Weighted clusters for the spin-1/2 Heisenberg model on a planar tiling (5³; 5².9; 5.6.9), J = (0.6, 1, 0.3, −0.3)

Spins 1/2 sit on an infinite planar tiling with the polygons (5³; 5².9; 5.6.9) around its vertices. Its 2D cell has ten sites (A1 to A6, B1 to B3, C), and A6(0,−1) is A6 shifted by (0,−1) cells. Each cell's 15 bonds form four symmetry classes:
class 1, J₁ = 0.6: A1–B1, A2–B2, A3–B1, A4–B3, A5–B2, A6–B3 (making three-site paths)
class 2, J₂ = 1: A1–A6(0,−1), A2–A4(1,−1), A3–A5(−1,0) (making dimers)
class 3, J₃ = 0.3: A1–A2, A3–A4, A5–A6 (making dimers)
class 4, J₄ = −0.3: B1–C, B2–C, B3–C (making three-arm stars)
H = Σ J Sᵢ·Sⱼ counts each bond once, with ħ = 1. Bound the ground-state energy per site, e.

Bounds are rounded outwards (lower ones down, upper ones up). Unless stated otherwise, gaps and percentages come from the printed numbers.

Let c₁, c₂, c₃, c₄ be the means of ⟨S·S⟩ over each class. Then e = 0.36 c₁ + 0.3 c₂ + 0.09 c₃ − 0.09 c₄. Adding angular momenta shows −c₄ ≥ −1/4 on a bond, c₁ + c₂ ≥ −1 on a two-arm star (A1, B1, A6(0,−1)), 2c₁ ≥ −1 on a two-arm star (B1, A1, A3) and c₁ + c₂ + c₃ ≥ −5/4 on a three-arm star (A1, A2, B1, A6(0,−1)). Multiplying by 0.09, 0.21, 0.03 and 0.09 and summing gives e ≥ −0.3750.

Any state bounds e from above. These repeat a unit along the given cell vectors, perhaps with commuting or disjoint gates on top, so that interval arithmetic can evaluate them on the infinite lattice.
optimized unit | repeated by | e ≤
20 unentangled spins | (1,0) (1,−2) | −0.1800
20 spins with 30 commuting gates exp(−iθSᶻSᶻ), one a bond, in local axes | (1,0) (1,−2) | −0.2849
two 10-site clusters | (1,0) (1,−2) | −0.3005
two 10-site clusters joined by five 4-site gates | (1,0) (1,−2) | −0.3021

For Anderson's cluster bound, spread one cell's total couplings, 3.6 for c₁, 3 for c₂, 0.9 for c₃ and −0.9 for c₄, over the matching terms in a cluster, to make an operator W. Averaged over its symmetry copies, ⟨W⟩ = 10e in the ground state, so e ≥ λ/10 for its lowest eigenvalue λ. The weights can be tuned, and other terms added with weights that cancel over equivalent places, since neither changes that average. These are six of 48 clusters tried with tuned weights, each the best trade-off of bound and simplicity in its size range, except V, picked as a weaker contrast:
I, a class-1 bond with its four neighbours and one further site: A1, B1, C, A2, A3, A6(0,−1), A5(−1,0)
II, A1 with its three neighbours and five further sites: A1, A2, B1, A6(0,−1), C, B2, A4(1,−1), A3, B3(0,−1)
III, a pentagon with four of its five neighbours and two further sites: A1, A2, B2, C, B1, A3, A5, A6(0,−1), A4(1,−1), B3(0,−1), B3(1,−1)
IV, a 9-site ring with four of its nine neighbours: A1, B1, A3, A5(−1,0), B2(−1,0), A2(−1,0), A4(0,−1), B3(0,−1), A6(0,−1), C(−1,0), C(0,−1), A2, A4
V, a class-3 bond with its four neighbours and seven further sites: A1, A2, B1, B2, C, A6(0,−1), A4(1,−1), A3, A5, B3(0,−1), B3(1,−1), C(0,−1), C(1,−1)
VI, a 9-site ring with five of its nine neighbours: A1, B1, A3, A5(−1,0), B2(−1,0), A2(−1,0), A4(0,−1), B3(0,−1), A6(0,−1), C, C(−1,0), C(0,−1), A2, A4

The table has certified lower bounds on e, with the number of free weights in brackets. The gap is from a row's best bound to the best trial state's energy, relative to that energy's magnitude, 0.3021.
cluster | sites | bonds by class | equal weights | tuned weights | added pair terms | added four-site terms | gap | seconds
I | 7 | 2+2+1+1 | −0.3445 | −0.3425 (2) | −0.3330 (7) | −0.3328 (27) | 10% | 0.1
II | 9 | 4+2+1+2 | −0.3480 | −0.3342 (5) | −0.3294 (13) | −0.3291 (62) | 8.9% | 0.8
III | 11 | 6+2+1+2 | −0.3552 | −0.3317 (2) | −0.3288 (4) | −0.3287 (5) | 8.8% | 0.3
IV | 13 | 6+3+2+2 | −0.3303 | −0.3274 (3) | −0.3264 (16) | not run | 8.0% | 2
V | 13 | 6+2+1+4 | −0.3583 | −0.3312 (3) | −0.3281 (11) | not run | 8.6% | 2
VI | 14 | 6+3+2+3 | −0.3303 | −0.3252 (4) | −0.3164 (23) | not run | 4.7% | 4
On VI, tuned weights close 18% of the gap from −0.3303 and added pair terms 31%.

Number the sites of VI from 1 to 14. Each row's terms share its weight evenly.
for | terms | equal weight | mean in a ground state of that W | tuned weight
c₁ | 1–2, 2–3 | 1.2 | −0.318 | 1.85
c₁ | 4–5, 8–9 | 1.2 | −0.492 | 0.92
c₁ | 5–6, 7–8 | 1.2 | −0.168 | 0.83
c₂ | 1–9, 3–4 | 2 | −0.456 | 2.45
c₂ | 6–7 | 1 | −0.677 | 0.55
c₃ | 1–13, 3–14 | 0.9 | −0.403 | 0.9
c₄ | 2–10 | −0.3 | 0.213 | −0.65
c₄ | 5–11, 8–12 | −0.6 | 0.188 | −0.25
Equal weights let c₁ be −0.492 on 4–5 but −0.168 on the equivalent 5–6. Tuning gives these two terms the weights 0.46 and 0.42, and both means become −0.328 in a mixture of the tuned W's lowest states. For total Sᶻ = 0, 1, 2, 3, 4, W's lowest levels are −3.2519, −3.2511, −3.2294, −3.1937, −2.8643, and no other sector goes below the least of them. With these rounded weights, interval Cholesky factorization proves W ≥ −3.2520, so e ≥ −0.3252.

That optimum still tells apart operators that the lattice makes equivalent. Added terms equalize the sets (a), (b) and (c) in turn, each the best of up to four tried, using six of the 19 further free weights.
set | added terms | mean just before its turn | weight
(a) | S·S on 1–10, 3–10 | −0.156 | 0.09
(a) | S·S on 4–11, 9–12 | −0.184 | −0.22
(a) | S·S on 6–11, 7–12 | −0.169 | −0.1
(a) | S·S on 10–13, 10–14 | 0.221 | 0.23
(b) | S·S on 1–5, 3–8 | 0.045 | 0.1
(b) | S·S on 2–6, 2–7 | 0.006 | 0.03
(b) | S·S on 4–8, 5–9 | −0.034 | −0.13
(c) | S·S on 2–5, 2–8 | −0.129 | −0.06
(c) | S·S on 5–8 | −0.098 | 0.06
The eight earlier weights are now 2.12, 0.99, 0.49, 2.75, 0.25, 0.9, −0.5, −0.4. With this rounding, W ≥ −3.1686, so e ≥ −0.3169, a gain of 0.0083. With unrounded weights, the three steps bring 91%, 8% and 1% of the gain. The table's −0.3164 comes from a separate certificate, with all 23 free weights tuned to seven decimals.

The best lower bound is the table's entry for VI with added pair terms, whose certificate isn't printed. So −0.3164 ≤ e ≤ −0.3021, which is 0.1221 to 0.1364 below the unentangled state's −0.1800. Diagonalizing 20 sites with periods (1,0) (1,−2) gives an uncertified −0.3057.
uncertified mean | optimum of cluster VI | best trial state | difference × coefficient in e
c₁ | −0.3232 | −0.3061 | 0.0062
c₂ | −0.5538 | −0.5819 | −0.0084
c₃ | −0.2195 | −0.0190 | 0.0180
c₄ | 0.1566 | 0.1740 | −0.0016
The last column adds up to 0.0142, which differs from cluster VI's gap of 0.0143 owing to rounding.

Retuning cluster IV, without added terms, at other values of J₃ gives these bounds, beside its uncertified means:
J₃ | e ≥ | c₁ | c₂ | c₃ | c₄
−0.3 | −0.3202 | −0.32 | −0.56 | 0.18 | 0.22
−0.1 | −0.3105 | −0.32 | −0.57 | 0.13 | 0.22
0.1 | −0.3123 | −0.33 | −0.56 | −0.20 | 0.23
0.5 | −0.3469 | −0.35 | −0.49 | −0.35 | 0.24
0.7 | −0.3697 | −0.35 | −0.46 | −0.40 | 0.24
1.1 | −0.4231 | −0.34 | −0.39 | −0.48 | 0.25
Used as a trial state at another J₃, the original ground state has energy e + (0.3 c₃)(J₃ − 0.3), which can't be below that row's bound. Since e ≤ −0.3021, J₃ = 1.1 gives c₃ ≥ (−0.4231 + 0.3021)/0.24 ≥ −0.505 and J₃ = −0.1 gives c₃ ≤ (−0.3105 + 0.3021)/(−0.12) ≤ 0.070.